Three-index inequalities that P, Q and G leave violated

Example 1: the anion CH₂NO⁻ (SMILES C1[N-]O1), in the valence orbitals of 6-31G

The anion CH₂NO⁻ (SMILES C1[N-]O1). Its nuclei are fixed at these points, in Å:
C −0.097 0.681 0
N 0.872 −0.263 0
O −0.602 −0.604 0
H4 −0.351 1.293 −0.915
H5 −0.351 1.293 0.915
We keep 18 electrons in 14 localized RHF/6-31G valence orbitals, freeze 6 core electrons and leave out everything beyond the span of the intrinsic atomic orbitals (built on a minimal ANO-RCC basis). Filled in Hartree–Fock: 1 = σ(C–N), 2 = σ(C–O), 3 = σ(C–H4), 4 = σ(C–H5), 5 = sp(N), 6 = pz(N), 7 = p(N) − p(O), 8 = s(O), 9 = pz(O). Empty: 10 = σ*(C–N), 11 = σ*(C–O), 12 = σ*(C–H4), 13 = σ*(C–H5), 14 = σ*(N–O).

H is the Hamiltonian in these orbitals, defined by its integrals rounded to doubles, and E₀ is its lowest singlet energy, in this finite basis and not the continuum. Energies are in millihartree, measured from the Hartree–Fock energy, rounded to −168.07401 hartree. Hartree–Fock means the solution that our iterations reach, which need not be the lowest. Bounds are proved, rounding errors included, and other numbers are only computed. The bounds are rounded outwards, and the windows between them come from the printed numbers. A solve can stop short of its optimum, usually by under 0.1 millihartree, so two solves of the same program can differ slightly.

A lower bound L comes from a semidefinite program that writes H − L as a sum of squares, plus terms that vanish at this electron number and spin. The P, Q and G conditions supply the squares O†O in which O is a sum of terms a_p a_q (P), of terms a†_p a†_q (Q), or of terms a†_p a_q and a constant (G). The T2′ condition supplies (C + u)†(C + u) + (C + v)(C + v)†, whose three-body parts cancel. Here C is a sum of cubic terms a†_p a_q a_r, and u and v are sums of single annihilators. The T1 condition supplies C†C + CC† with C a sum of terms a_p a_q a_r. For a singlet, T1 and T2′ each split by the spin of C, into a doublet and a quartet part. The quartet part of T2′ has no u or v, so it is plain T2. The dual program minimizes the energy over one- and two-electron density matrices that give the vanishing terms a zero mean and no allowed square a negative one. No real state need have these relaxed density matrices. A square's mean is a quadratic form in its coefficients, so each condition says that this form's matrix has no negative eigenvalue. To write it, we normal-order the terms with respect to Hartree–Fock, and count distinct products of spin-orbital operators as orthonormal.

An upper bound comes from a trial state, for which we try two or more choices of orbitals and starting point, suggested by a rough solve with the whole T2′ doublet, and keep the most promising. Apart from the bound, we compute the state's second-order perturbation correction, from a random sample of its terms if there are too many to sum.

A selected-CI trial state of about 500,000 determinants in natural orbitals gives E₀ ≤ −157.8, and second-order perturbation theory would lower its energy by less than 0.01. P, Q and G give E₀ ≥ −199.7, so the window between the bounds is 41.9 wide.

We show by hand that no state has the relaxed density matrices of P, Q and G. Any C that is cubic in creators and annihilators has {C†, C} = C†C + CC† ≥ 0, and this anticommutator is at most a two-electron operator. To find short C that violate it, we take the terms that weigh most in the lowest eigenvectors of the T1 and T2 matrices, up to 900 for each spin and symmetry, and run a beam search over sums of up to four of them. Here are a few, picked for both violation and variety, with their coefficients rounded to integers. Spin orbitals are written as an orbital's number and a spin, n is a†a, and means are in thousandths. Everything is real, so ⟨{B†, A}⟩ = ⟨{A†, B}⟩.

Inequality 1 is of type T2, on 4 = σ(C–H5), 13 = σ*(C–H5) and 14 = σ*(N–O).
Let C = a†14↓ a13↑ a4↑.
{C†, C} = n14↓ + n4↑ n13↑ − n4↑ n14↓ − n13↑ n14↓
operator | trial state | relaxed
n14↓ | 32.19 | 46.92
n4↑ n13↑ | 4.11 | 2.64
n4↑ n14↓ | 31.65 | 39.83
n13↑ n14↓ | 1.12 | 10.11
At the relaxed density matrices:
⟨{C†, C}⟩ = 46.92 + 2.64 − 39.83 − 10.11 = −0.38
That is negative, where the trial state gives 3.53. Imposing T2′ on this triple of orbitals, with every choice of spins and any u and v, raises the lower bound by less than 0.01.

Inequality 2 is of type T1, on 4 = σ(C–H5), 6 = pz(N) and 13 = σ*(C–H5).
Let C = a13↑ a6↑ a4↑.
{C†, C} = 1 − n4↑ − n6↑ − n13↑ + n4↑ n6↑ + n4↑ n13↑ + n6↑ n13↑
operator | trial state | relaxed
n4↑ | 988.17 | 984.01
n6↑ | 994.27 | 985.77
n13↑ | 14.46 | 18.24
n4↑ n6↑ | 982.50 | 974.14
n4↑ n13↑ | 4.11 | 2.64
n6↑ n13↑ | 12.26 | 10.93
At the relaxed density matrices:
⟨{C†, C}⟩ = 1000 − 984.01 − 985.77 − 18.24 + 974.14 + 2.64 + 10.93 = −0.31
That is negative, where the trial state gives 1.97. Imposing T1 on this triple of orbitals, with every choice of spins, raises the lower bound by less than 0.01.

Inequality 3 is of type T2, on 1 = σ(C–N), 7 = p(N) − p(O) and 10 = σ*(C–N).
Let C = a†7↓ a10↑ a1↑.
{C†, C} = n7↓ + n1↑ n10↑ − n1↑ n7↓ − n7↓ n10↑
operator | trial state | relaxed
n7↓ | 974.80 | 969.04
n1↑ n10↑ | 4.86 | 5.09
n1↑ n7↓ | 962.58 | 956.79
n7↓ n10↑ | 14.90 | 17.70
At the relaxed density matrices:
⟨{C†, C}⟩ = 969.04 + 5.09 − 956.79 − 17.70 = −0.36
That is negative, where the trial state gives 2.18. Imposing T2′ on this triple of orbitals, with every choice of spins and any u and v, raises the lower bound by less than 0.01.

Inequality 4 is of type T1, on 3 = σ(C–H4), 4 = σ(C–H5), 12 = σ*(C–H4) and 13 = σ*(C–H5).
Let A = a4↑ a3↑ a12↓ and B = a4↑ a3↑ a13↓.
{A†, A} = 1 − n3↑ − n4↑ − n12↓ + n3↑ n4↑ + n3↑ n12↓ + n4↑ n12↓
{B†, B} = 1 − n3↑ − n4↑ − n13↓ + n3↑ n4↑ + n3↑ n13↓ + n4↑ n13↓
{A†, B} = −a†12↓ a13↓ + n3↑ a†12↓ a13↓ + n4↑ a†12↓ a13↓
operator | trial state | relaxed
n3↑ | 988.16 | 984.01
n4↑ | 988.17 | 984.01
n12↓ | 14.46 | 18.24
n3↑ n4↑ | 976.59 | 973.60
n3↑ n12↓ | 4.94 | 3.28
n4↑ n12↓ | 13.63 | 11.56
a†12↓ a13↓ | −0.92 | −0.21
n3↑ a†12↓ a13↓ | −1.43 | −1.44
n4↑ a†12↓ a13↓ | −1.43 | −1.44
n13↓ | 14.46 | 18.24
n3↑ n13↓ | 13.63 | 11.56
n4↑ n13↓ | 4.94 | 3.28
At the relaxed density matrices:
⟨{A†, A}⟩ = 1000 − 984.01 − 984.01 − 18.24 + 973.60 + 3.28 + 11.56 = 2.18
⟨{B†, B}⟩ = 1000 − 984.01 − 984.01 − 18.24 + 973.60 + 11.56 + 3.28 = 2.18
⟨{A†, B}⟩ = 0.21 − 1.44 − 1.44 = −2.67
Take C = A + B. Then ⟨{C†, C}⟩ = 2.18 + 2.18 − 2·2.67 = −0.98.
That is negative, where the trial state gives 4.86. Imposing T1 on these triples of orbitals, with every choice of spins, raises the lower bound by 0.01.

Inequality 5 is of type T2, on 1 = σ(C–N), 3 = σ(C–H4), 4 = σ(C–H5), 6 = pz(N), 10 = σ*(C–N) and 13 = σ*(C–H5).
Let A = a†10↑ a13↑ a4↑, B = a†1↑ a6↑ a4↑ and D = a†10↑ a13↑ a3↑.
{A†, A} = n10↑ − n4↑ n10↑ + n4↑ n13↑ − n10↑ n13↑
{B†, B} = n1↑ − n1↑ n4↑ − n1↑ n6↑ + n4↑ n6↑
{D†, D} = n10↑ − n3↑ n10↑ + n3↑ n13↑ − n10↑ n13↑
{A†, B} = a†1↑ a†13↑ a10↑ a6↑
{A†, D} = −n10↑ a†4↑ a3↑ + n13↑ a†4↑ a3↑
{B†, D} = 0
operator | trial state | relaxed
n10↑ | 16.79 | 22.35
n4↑ n10↑ | 16.04 | 16.00
n4↑ n13↑ | 4.11 | 2.64
n10↑ n13↑ | 0.65 | 6.81
a†1↑ a†13↑ a10↑ a6↑ | −3.28 | −5.93
n10↑ a†4↑ a3↑ | −0.26 | −1.72
n13↑ a†4↑ a3↑ | 0.75 | 1.23
n1↑ | 986.00 | 981.55
n1↑ n4↑ | 974.40 | 970.89
n1↑ n6↑ | 980.89 | 970.39
n4↑ n6↑ | 982.50 | 974.14
n3↑ n10↑ | 16.04 | 16.00
n3↑ n13↑ | 13.74 | 12.10
At the relaxed density matrices:
⟨{A†, A}⟩ = 22.35 − 16.00 + 2.64 − 6.81 = 2.18
⟨{B†, B}⟩ = 981.55 − 970.89 − 970.39 + 974.14 = 14.41
⟨{D†, D}⟩ = 22.35 − 16.00 + 12.10 − 6.81 = 11.64
⟨{A†, B}⟩ = −5.93
⟨{A†, D}⟩ = 1.72 + 1.23 = 2.95
Take C = 5A + 2B − D. Then ⟨{C†, C}⟩ = 25·2.18 + 4·14.41 + 11.64 − 20·5.93 − 10·2.95 = −24.32.
That is negative, where the trial state gives 96.23. Imposing T2′ on these triples of orbitals, with every choice of spins and any u and v, raises the lower bound by 0.05.

Inequality 6 is of type T1, on 3 = σ(C–H4), 4 = σ(C–H5), 6 = pz(N), 12 = σ*(C–H4) and 13 = σ*(C–H5).
Let A = a12↑ a6↑ a3↑, B = a13↑ a6↑ a3↑ and D = a12↑ a6↑ a4↑.
{A†, A} = 1 − n3↑ − n6↑ − n12↑ + n3↑ n6↑ + n3↑ n12↑ + n6↑ n12↑
{B†, B} = 1 − n3↑ − n6↑ − n13↑ + n3↑ n6↑ + n3↑ n13↑ + n6↑ n13↑
{D†, D} = 1 − n4↑ − n6↑ − n12↑ + n4↑ n6↑ + n4↑ n12↑ + n6↑ n12↑
{A†, B} = −a†12↑ a13↑ + n3↑ a†12↑ a13↑ + n6↑ a†12↑ a13↑
{A†, D} = −a†3↑ a4↑ + n6↑ a†3↑ a4↑ + n12↑ a†3↑ a4↑
{B†, D} = a†3↑ a†13↑ a12↑ a4↑
operator | trial state | relaxed
n3↑ | 988.16 | 984.01
n6↑ | 994.27 | 985.77
n12↑ | 14.46 | 18.24
n3↑ n6↑ | 982.50 | 974.14
n3↑ n12↑ | 4.11 | 2.64
n6↑ n12↑ | 12.26 | 10.93
a†12↑ a13↑ | −0.92 | −0.21
n3↑ a†12↑ a13↑ | −1.47 | −1.41
n6↑ a†12↑ a13↑ | 0.86 | 3.91
a†3↑ a4↑ | 0.94 | 0.53
n6↑ a†3↑ a4↑ | 0.96 | −0.90
n12↑ a†3↑ a4↑ | 0.75 | 1.23
n13↑ | 14.46 | 18.24
n3↑ n13↑ | 13.74 | 12.10
n6↑ n13↑ | 12.26 | 10.93
a†3↑ a†13↑ a12↑ a4↑ | −3.79 | −5.15
n4↑ | 988.17 | 984.01
n4↑ n6↑ | 982.50 | 974.14
n4↑ n12↑ | 13.74 | 12.10
At the relaxed density matrices:
⟨{A†, A}⟩ = 1000 − 984.01 − 985.77 − 18.24 + 974.14 + 2.64 + 10.93 = −0.31
⟨{B†, B}⟩ = 1000 − 984.01 − 985.77 − 18.24 + 974.14 + 12.10 + 10.93 = 9.15
⟨{D†, D}⟩ = 1000 − 984.01 − 985.77 − 18.24 + 974.14 + 12.10 + 10.93 = 9.15
⟨{A†, B}⟩ = 0.21 − 1.41 + 3.91 = 2.71
⟨{A†, D}⟩ = −0.53 − 0.90 + 1.23 = −0.20
⟨{B†, D}⟩ = −5.15
Take C = 5A − 2B − D. Then ⟨{C†, C}⟩ = −25·0.31 + 4·9.15 + 9.15 − 20·2.71 + 10·0.20 − 4·5.15 = −34.80.
That is negative, where the trial state gives 78.48. Imposing T1 on these triples of orbitals, with every choice of spins, raises the lower bound by 0.04.

Inequality 7 is of type T1, on 1 = σ(C–N), 3 = σ(C–H4), 4 = σ(C–H5), 11 = σ*(C–O) and 12 = σ*(C–H4).
Let A = a12↑ a3↑ a11↓, B = a11↑ a3↑ a12↓, D = a3↑ a1↑ a4↓ and F = a4↑ a3↑ a1↓.
{A†, A} = 1 − n3↑ − n12↑ − n11↓ + n3↑ n12↑ + n3↑ n11↓ + n11↓ n12↑
{B†, B} = 1 − n3↑ − n11↑ − n12↓ + n3↑ n11↑ + n3↑ n12↓ + n11↑ n12↓
{D†, D} = 1 − n1↑ − n3↑ − n4↓ + n1↑ n3↑ + n1↑ n4↓ + n3↑ n4↓
{F†, F} = 1 − n3↑ − n4↑ − n1↓ + n3↑ n4↑ + n1↓ n3↑ + n1↓ n4↑
{A†, B} = a†12↑ a†11↓ a12↓ a11↑
{A†, D} = −a†12↑ a†11↓ a4↓ a1↑
{A†, F} = a†12↑ a†11↓ a1↓ a4↑
{B†, D} = −a†11↑ a†12↓ a4↓ a1↑
{B†, F} = a†11↑ a†12↓ a1↓ a4↑
{D†, F} = −a†1↑ a†4↓ a1↓ a4↑
operator | trial state | relaxed
n3↑ | 988.16 | 984.01
n12↑ | 14.46 | 18.24
n11↓ | 18.66 | 26.20
n3↑ n12↑ | 4.11 | 2.64
n3↑ n11↓ | 17.86 | 18.61
n11↓ n12↑ | 1.14 | 7.53
a†12↑ a†11↓ a12↓ a11↑ | 0.62 | 0.08
a†12↑ a†11↓ a4↓ a1↑ | 5.11 | 27.49
a†12↑ a†11↓ a1↓ a4↑ | 5.03 | 27.22
n11↑ | 18.66 | 26.20
n12↓ | 14.46 | 18.24
n3↑ n11↑ | 17.78 | 18.83
n3↑ n12↓ | 4.94 | 3.28
n11↑ n12↓ | 1.14 | 7.53
a†11↑ a†12↓ a4↓ a1↑ | 5.03 | 27.22
a†11↑ a†12↓ a1↓ a4↑ | 5.11 | 27.49
n1↑ | 986.00 | 981.55
n4↓ | 988.17 | 984.01
n1↑ n3↑ | 974.40 | 970.89
n1↑ n4↓ | 974.84 | 971.52
n3↑ n4↓ | 977.13 | 973.93
a†1↑ a†4↓ a1↓ a4↑ | 0.44 | 0.64
n4↑ | 988.17 | 984.01
n1↓ | 986.00 | 981.55
n3↑ n4↑ | 976.59 | 973.60
n1↓ n3↑ | 974.84 | 971.52
n1↓ n4↑ | 974.84 | 971.52
At the relaxed density matrices:
⟨{A†, A}⟩ = 1000 − 984.01 − 18.24 − 26.20 + 2.64 + 18.61 + 7.53 = 0.33
⟨{B†, B}⟩ = 1000 − 984.01 − 26.20 − 18.24 + 18.83 + 3.28 + 7.53 = 1.19
⟨{D†, D}⟩ = 1000 − 981.55 − 984.01 − 984.01 + 970.89 + 971.52 + 973.93 = 966.77
⟨{F†, F}⟩ = 1000 − 984.01 − 984.01 − 981.55 + 973.60 + 971.52 + 971.52 = 967.07
⟨{A†, B}⟩ = 0.08
⟨{A†, D}⟩ = −27.49
⟨{A†, F}⟩ = 27.22
⟨{B†, D}⟩ = −27.22
⟨{B†, F}⟩ = 27.49
⟨{D†, F}⟩ = −0.64
Take C = 20A + 15B + D − F. Then ⟨{C†, C}⟩ = 400·0.33 + 225·1.19 + 966.77 + 967.07 + 600·0.08 − 40·27.49 − 40·27.22 − 30·27.22 − 30·27.49 + 2·0.64 = −1446.83.
That is negative, where the trial state gives 2903.56. Imposing T1 on these triples of orbitals, with every choice of spins, raises the lower bound by 0.06.

Now we try longer operators. For each condition below we find the lowest eigenvector of its whole matrix at the relaxed density matrices of P, Q and G. We rank its cubic terms by their squared coefficient times their diagonal element's height above that eigenvalue. We take the highest, with every choice of spins on the same orbitals, and impose the condition on those alone, with any u and v for T2′. The eigenvalues are those of that smaller matrix, in thousandths. A negative eigenvalue is a violation, and any above −0.05 is shown as 0.

T1 quartet:
cubic terms | lowest eigenvalue | fifth | E₀ ≥ | gain
10 | −2.8 | 0 | −199.4 | 0.3
30 | −4.3 | 0 | −199.0 | 0.7
100 | −5.0 | −1.0 | −198.2 | 1.5
364 (all) | −5.1 | −3.7 | −194.5 | 5.2

T2 quartet:
cubic terms | lowest eigenvalue | fifth | E₀ ≥ | gain
10 | −0.3 | 0 | −199.6 | 0.1
30 | −3.2 | 0 | −199.1 | 0.6
100 | −7.4 | −2.0 | −196.4 | 3.3
300 | −9.7 | −5.3 | −191.2 | 8.5
1274 (all) | −10.2 | −9.4 | −178.9 | 20.8

T2′ doublet:
cubic terms | lowest eigenvalue | fifth | E₀ ≥ | gain
14 | −1.0 | 0 | −199.6 | 0.1
53 | −7.4 | 0 | −198.9 | 0.8
161 | −16.3 | −4.8 | −195.5 | 4.2
480 | −21.2 | −11.7 | −185.4 | 14.3
1405 | −25.2 | −18.4 | −168.0 | 31.7
2744 (all) | −25.6 | −21.5 | −159.4 | 40.3

Example 2: the anion C₂H₇N₂⁻ (SMILES [CH2-]NCN), in the valence orbitals of 6-31G

The definitions and methods carry over from above, with every symbol now referring to this example.

The anion C₂H₇N₂⁻ (SMILES [CH2-]NCN, with its heavy atoms numbered from the left). Its nuclei are fixed at these points, in Å:
C1 0.03 −0.518 −1.612
N2 −0.413 0.53 −0.652
C3 0.287 0.596 0.616
N4 −0.036 −0.548 1.466
H5 −0.149 −1.508 −1.073
H6 1.185 −0.467 −1.652
H7 −0.294 1.427 −1.125
H8 0.006 1.514 1.169
H9 1.4 0.592 0.513
H10 −1.049 −0.544 1.587
H11 0.145 −1.355 0.858
We keep 26 electrons in 23 localized RHF/6-31G valence orbitals, freeze 8 core electrons and leave out everything beyond the span of the intrinsic atomic orbitals (built on a minimal ANO-RCC basis). Filled in Hartree–Fock: 1 = sp(C1), 2 = σ(C1–N2), 3 = σ(C1–H5), 4 = σ(C1–H6), 5 = sp(N2), 6 = σ(N2–C3), 7 = σ(N2–H7), 8 = σ(C3–N4), 9 = σ(C3–H8), 10 = σ(C3–H9), 11 = sp(N4), 12 = σ(N4–H10), 13 = σ(N4–H11). Empty: 14 = σ*(C1–N2), 15 = σ*(C1–H5), 16 = σ*(C1–H6), 17 = σ*(N2–C3), 18 = σ*(N2–H7), 19 = σ*(C3–N4), 20 = σ*(C3–H8), 21 = σ*(C3–H9), 22 = σ*(N4–H10), 23 = σ*(N4–H11).

Energies are in millihartree, measured from the Hartree–Fock energy, rounded to −188.46487 hartree.

A selected-CI trial state of about 1 million determinants in localized orbitals gives E₀ ≤ −246.8, and second-order perturbation theory would lower its energy by 0.83. P, Q and G give E₀ ≥ −333.0, so the window between the bounds is 86.2 wide.

Inequality 1 is of type T1, on 9 = σ(C3–H8), 19 = σ*(C3–N4) and 20 = σ*(C3–H8).
Let C = a20↑ a19↑ a9↑.
{C†, C} = 1 − n9↑ − n19↑ − n20↑ + n9↑ n19↑ + n9↑ n20↑ + n19↑ n20↑
operator | trial state | relaxed
n9↑ | 988.07 | 983.44
n19↑ | 14.51 | 22.69
n20↑ | 12.26 | 18.94
n9↑ n19↑ | 13.84 | 15.72
n9↑ n20↑ | 1.75 | 2.67
n19↑ n20↑ | 0.29 | 6.26
At the relaxed density matrices:
⟨{C†, C}⟩ = 1000 − 983.44 − 22.69 − 18.94 + 15.72 + 2.67 + 6.26 = −0.42
That is negative, where the trial state gives 1.04. Imposing T1 on this triple of orbitals, with every choice of spins, raises the lower bound by less than 0.01.

Inequality 2 is of type T1, on 1 = sp(C1), 4 = σ(C1–H6) and 16 = σ*(C1–H6).
Let A = a16↑ a4↑ a4↓ and B = a16↑ a1↑ a1↓.
{A†, A} = 1 − n4↑ − n16↑ − n4↓ + n4↑ n16↑ + n4↑ n4↓ + n4↓ n16↑
{B†, B} = 1 − n1↑ − n16↑ − n1↓ + n1↑ n16↑ + n1↑ n1↓ + n1↓ n16↑
{A†, B} = a†4↑ a†4↓ a1↓ a1↑
operator | trial state | relaxed
n4↑ | 988.43 | 984.67
n16↑ | 13.13 | 17.22
n4↓ | 988.43 | 984.67
n4↑ n16↑ | 2.46 | 2.14
n4↑ n4↓ | 986.17 | 982.76
n4↓ n16↑ | 3.47 | 3.09
a†4↑ a†4↓ a1↓ a1↑ | 2.41 | 4.75
n1↑ | 994.81 | 984.15
n1↓ | 994.81 | 984.15
n1↑ n16↑ | 12.00 | 9.74
n1↑ n1↓ | 992.11 | 976.62
n1↓ n16↑ | 12.02 | 9.39
At the relaxed density matrices:
⟨{A†, A}⟩ = 1000 − 984.67 − 17.22 − 984.67 + 2.14 + 982.76 + 3.09 = 1.43
⟨{B†, B}⟩ = 1000 − 984.15 − 17.22 − 984.15 + 9.74 + 976.62 + 9.39 = 10.23
⟨{A†, B}⟩ = 4.75
Take C = 2A − B. Then ⟨{C†, C}⟩ = 4·1.43 + 10.23 − 4·4.75 = −3.05.
That is negative, where the trial state gives 12.18. Imposing T1 on these triples of orbitals, with every choice of spins, raises the lower bound by 0.02.

Inequality 3 is of type T2, on 3 = σ(C1–H5), 15 = σ*(C1–H5) and 23 = σ*(N4–H11).
Let A = a†23↓ a15↑ a3↑ and B = a†23↓ a23↑ a3↑.
{A†, A} = n23↓ + n3↑ n15↑ − n3↑ n23↓ − n15↑ n23↓
{B†, B} = n23↓ + n3↑ n23↑ − n3↑ n23↓ − n23↑ n23↓
{A†, B} = n3↑ a†15↑ a23↑ − n23↓ a†15↑ a23↑
operator | trial state | relaxed
n23↓ | 12.72 | 18.91
n3↑ n15↑ | 1.99 | 2.08
n3↑ n23↓ | 12.47 | 14.20
n15↑ n23↓ | 0.28 | 5.30
n3↑ a†15↑ a23↑ | 0.73 | 2.83
n23↓ a†15↑ a23↑ | 0.31 | −0.18
n3↑ n23↑ | 12.36 | 13.13
n23↑ n23↓ | 9.39 | 14.17
At the relaxed density matrices:
⟨{A†, A}⟩ = 18.91 + 2.08 − 14.20 − 5.30 = 1.49
⟨{B†, B}⟩ = 18.91 + 13.13 − 14.20 − 14.17 = 3.67
⟨{A†, B}⟩ = 2.83 + 0.18 = 3.01
Take C = 3A − 2B. Then ⟨{C†, C}⟩ = 9·1.49 + 4·3.67 − 12·3.01 = −8.03.
That is negative, where the trial state gives 25.48. Imposing T2′ on these triples of orbitals, with every choice of spins and any u and v, raises the lower bound by less than 0.01.

Inequality 4 is of type T1, on 8 = σ(C3–N4), 10 = σ(C3–H9), 19 = σ*(C3–N4) and 21 = σ*(C3–H9).
Let A = a21↑ a19↑ a10↑ and B = a21↑ a19↑ a8↑.
{A†, A} = 1 − n10↑ − n19↑ − n21↑ + n10↑ n19↑ + n10↑ n21↑ + n19↑ n21↑
{B†, B} = 1 − n8↑ − n19↑ − n21↑ + n8↑ n19↑ + n8↑ n21↑ + n19↑ n21↑
{A†, B} = −a†10↑ a8↑ + n19↑ a†10↑ a8↑ + n21↑ a†10↑ a8↑
operator | trial state | relaxed
n10↑ | 988.15 | 983.45
n19↑ | 14.51 | 22.69
n21↑ | 13.02 | 18.87
n10↑ n19↑ | 13.82 | 15.74
n10↑ n21↑ | 2.54 | 2.63
n19↑ n21↑ | 0.31 | 6.53
a†10↑ a8↑ | 1.42 | 1.45
n19↑ a†10↑ a8↑ | 0.83 | 1.62
n21↑ a†10↑ a8↑ | 0.69 | 1.48
n8↑ | 987.17 | 982.74
n8↑ n19↑ | 3.47 | 5.63
n8↑ n21↑ | 12.46 | 12.86
At the relaxed density matrices:
⟨{A†, A}⟩ = 1000 − 983.45 − 22.69 − 18.87 + 15.74 + 2.63 + 6.53 = −0.11
⟨{B†, B}⟩ = 1000 − 982.74 − 22.69 − 18.87 + 5.63 + 12.86 + 6.53 = 0.72
⟨{A†, B}⟩ = −1.45 + 1.62 + 1.48 = 1.65
Take C = A − B. Then ⟨{C†, C}⟩ = −0.11 + 0.72 − 2·1.65 = −2.69.
That is negative, where the trial state gives 2.33. Imposing T1 on these triples of orbitals, with every choice of spins, raises the lower bound by 0.05.

Inequality 5 is of type T2, on 8 = σ(C3–N4), 9 = σ(C3–H8), 10 = σ(C3–H9), 19 = σ*(C3–N4) and 21 = σ*(C3–H9).
Let A = a†8↑ a21↑ a10↑, B = a†9↑ a21↑ a10↑ and D = a†19↓ a21↓ a21↑.
{A†, A} = n8↑ − n8↑ n10↑ − n8↑ n21↑ + n10↑ n21↑
{B†, B} = n9↑ − n9↑ n10↑ − n9↑ n21↑ + n10↑ n21↑
{D†, D} = n19↓ − n19↓ n21↑ + n21↑ n21↓ − n19↓ n21↓
{A†, B} = a†9↑ a8↑ − n10↑ a†9↑ a8↑ − n21↑ a†9↑ a8↑
{A†, D} = −a†10↑ a†19↓ a21↓ a8↑
{B†, D} = −a†10↑ a†19↓ a21↓ a9↑
operator | trial state | relaxed
n8↑ | 987.17 | 982.74
n8↑ n10↑ | 975.54 | 972.05
n8↑ n21↑ | 12.46 | 12.86
n10↑ n21↑ | 2.54 | 2.63
a†9↑ a8↑ | 1.44 | 1.62
n10↑ a†9↑ a8↑ | 1.43 | 1.85
n21↑ a†9↑ a8↑ | −0.09 | −1.19
a†10↑ a†19↓ a21↓ a8↑ | −2.23 | −4.14
n9↑ | 988.07 | 983.44
n9↑ n10↑ | 976.43 | 972.62
n9↑ n21↑ | 12.41 | 12.86
a†10↑ a†19↓ a21↓ a9↑ | 0.18 | 1.05
n19↓ | 14.51 | 22.69
n19↓ n21↑ | 0.86 | 7.16
n21↑ n21↓ | 9.37 | 15.97
n19↓ n21↓ | 0.31 | 6.53
At the relaxed density matrices:
⟨{A†, A}⟩ = 982.74 − 972.05 − 12.86 + 2.63 = 0.46
⟨{B†, B}⟩ = 983.44 − 972.62 − 12.86 + 2.63 = 0.59
⟨{D†, D}⟩ = 22.69 − 7.16 + 15.97 − 6.53 = 24.97
⟨{A†, B}⟩ = 1.62 − 1.85 + 1.19 = 0.96
⟨{A†, D}⟩ = 4.14
⟨{B†, D}⟩ = −1.05
Take C = 4A − 3B − D. Then ⟨{C†, C}⟩ = 16·0.46 + 9·0.59 + 24.97 − 24·0.96 − 8·4.14 − 6·1.05 = −24.82.
That is negative, where the trial state gives 44.68. Imposing T2′ on these triples of orbitals, with every choice of spins and any u and v, raises the lower bound by 0.05.

Inequality 6 is of type T1, on 1 = sp(C1), 3 = σ(C1–H5), 4 = σ(C1–H6), 14 = σ*(C1–N2), 15 = σ*(C1–H5) and 16 = σ*(C1–H6).
Let A = a16↑ a4↑ a1↓, B = a15↑ a3↑ a1↓, D = a15↑ a1↑ a3↓ and F = a16↑ a15↑ a14↓.
{A†, A} = 1 − n4↑ − n16↑ − n1↓ + n4↑ n16↑ + n1↓ n4↑ + n1↓ n16↑
{B†, B} = 1 − n3↑ − n15↑ − n1↓ + n3↑ n15↑ + n1↓ n3↑ + n1↓ n15↑
{D†, D} = 1 − n1↑ − n15↑ − n3↓ + n1↑ n15↑ + n1↑ n3↓ + n3↓ n15↑
{F†, F} = 1 − n15↑ − n16↑ − n14↓ + n15↑ n16↑ + n14↓ n15↑ + n14↓ n16↑
{A†, B} = a†4↑ a†16↑ a15↑ a3↑
{A†, D} = 0
{A†, F} = a†4↑ a†1↓ a14↓ a15↑
{B†, D} = a†3↑ a†1↓ a3↓ a1↑
{B†, F} = −a†3↑ a†1↓ a14↓ a16↑
{D†, F} = −a†1↑ a†3↓ a14↓ a16↑
operator | trial state | relaxed
n4↑ | 988.43 | 984.67
n16↑ | 13.13 | 17.22
n1↓ | 994.81 | 984.15
n4↑ n16↑ | 2.46 | 2.14
n1↓ n4↑ | 983.67 | 974.44
n1↓ n16↑ | 12.02 | 9.39
a†4↑ a†16↑ a15↑ a3↑ | −0.18 | 0.01
a†4↑ a†1↓ a14↓ a15↑ | 7.99 | 30.17
n3↑ | 988.41 | 984.72
n15↑ | 12.49 | 17.05
n3↑ n15↑ | 1.99 | 2.08
n1↓ n3↑ | 983.69 | 974.69
n1↓ n15↑ | 11.40 | 9.28
a†3↑ a†1↓ a3↓ a1↑ | 0.32 | 0.25
a†3↑ a†1↓ a14↓ a16↑ | 8.14 | 29.38
n1↑ | 994.81 | 984.15
n3↓ | 988.41 | 984.72
n1↑ n15↑ | 11.35 | 9.55
n1↑ n3↓ | 983.69 | 974.69
n3↓ n15↑ | 3.04 | 3.16
a†1↑ a†3↓ a14↓ a16↑ | 8.07 | 29.30
n14↓ | 14.09 | 21.19
n15↑ n16↑ | 0.25 | 6.14
n14↓ n15↑ | 0.95 | 7.48
n14↓ n16↑ | 1.11 | 7.53
At the relaxed density matrices:
⟨{A†, A}⟩ = 1000 − 984.67 − 17.22 − 984.15 + 2.14 + 974.44 + 9.39 = −0.07
⟨{B†, B}⟩ = 1000 − 984.72 − 17.05 − 984.15 + 2.08 + 974.69 + 9.28 = 0.13
⟨{D†, D}⟩ = 1000 − 984.15 − 17.05 − 984.72 + 9.55 + 974.69 + 3.16 = 1.48
⟨{F†, F}⟩ = 1000 − 17.05 − 17.22 − 21.19 + 6.14 + 7.48 + 7.53 = 965.69
⟨{A†, B}⟩ = 0.01
⟨{A†, F}⟩ = 30.17
⟨{B†, D}⟩ = 0.25
⟨{B†, F}⟩ = −29.38
⟨{D†, F}⟩ = −29.30
Take C = 15A − 13B − 8D − F. Then ⟨{C†, C}⟩ = −225·0.07 + 169·0.13 + 64·1.48 + 965.69 − 390·0.01 − 30·30.17 + 208·0.25 − 26·29.38 − 16·29.30 = −1023.05.
That is negative, where the trial state gives 1302.61. Imposing T1 on these triples of orbitals, with every choice of spins, raises the lower bound by 0.52.

Now we try longer operators.

T1 doublet:
cubic terms | lowest eigenvalue | fifth | E₀ ≥ | gain
13 | −0.8 | 0 | −333.0 | 0.0
43 | −6.1 | −2.8 | −331.7 | 1.3
143 | −8.8 | −5.3 | −330.1 | 2.9
431 | −10.8 | −7.9 | −325.2 | 7.8
1426 | −12.0 | −9.7 | −315.7 | 17.3
4048 (all) | −12.4 | −11.6 | −294.6 | 38.4

T2 quartet:
cubic terms | lowest eigenvalue | fifth | E₀ ≥ | gain
10 | −1.6 | 0 | −332.9 | 0.1
30 | −4.7 | −0.8 | −332.0 | 1.0
100 | −7.7 | −3.7 | −329.4 | 3.6
300 | −9.0 | −5.5 | −326.9 | 6.1
1000 | −10.2 | −7.0 | −321.4 | 11.6
5819 (all) | −10.9 | −10.3 | −292.1 | 40.9

T2′ doublet:
cubic terms | lowest eigenvalue | fifth | E₀ ≥ | gain
17 | 0 | 0 | −333.0 | 0.0
49 | −8.8 | 0 | −332.3 | 0.7
157 | −17.8 | −1.3 | −329.9 | 3.1
482 | −27.2 | −8.8 | −316.7 | 16.3
1566 | −35.3 | −19.9 | −294.6 | 38.4
4488 | −40.2 | −28.7 | −274.5 | 58.5
12167 (all) | −41.8 | −37.2 | −250.0 | 83.0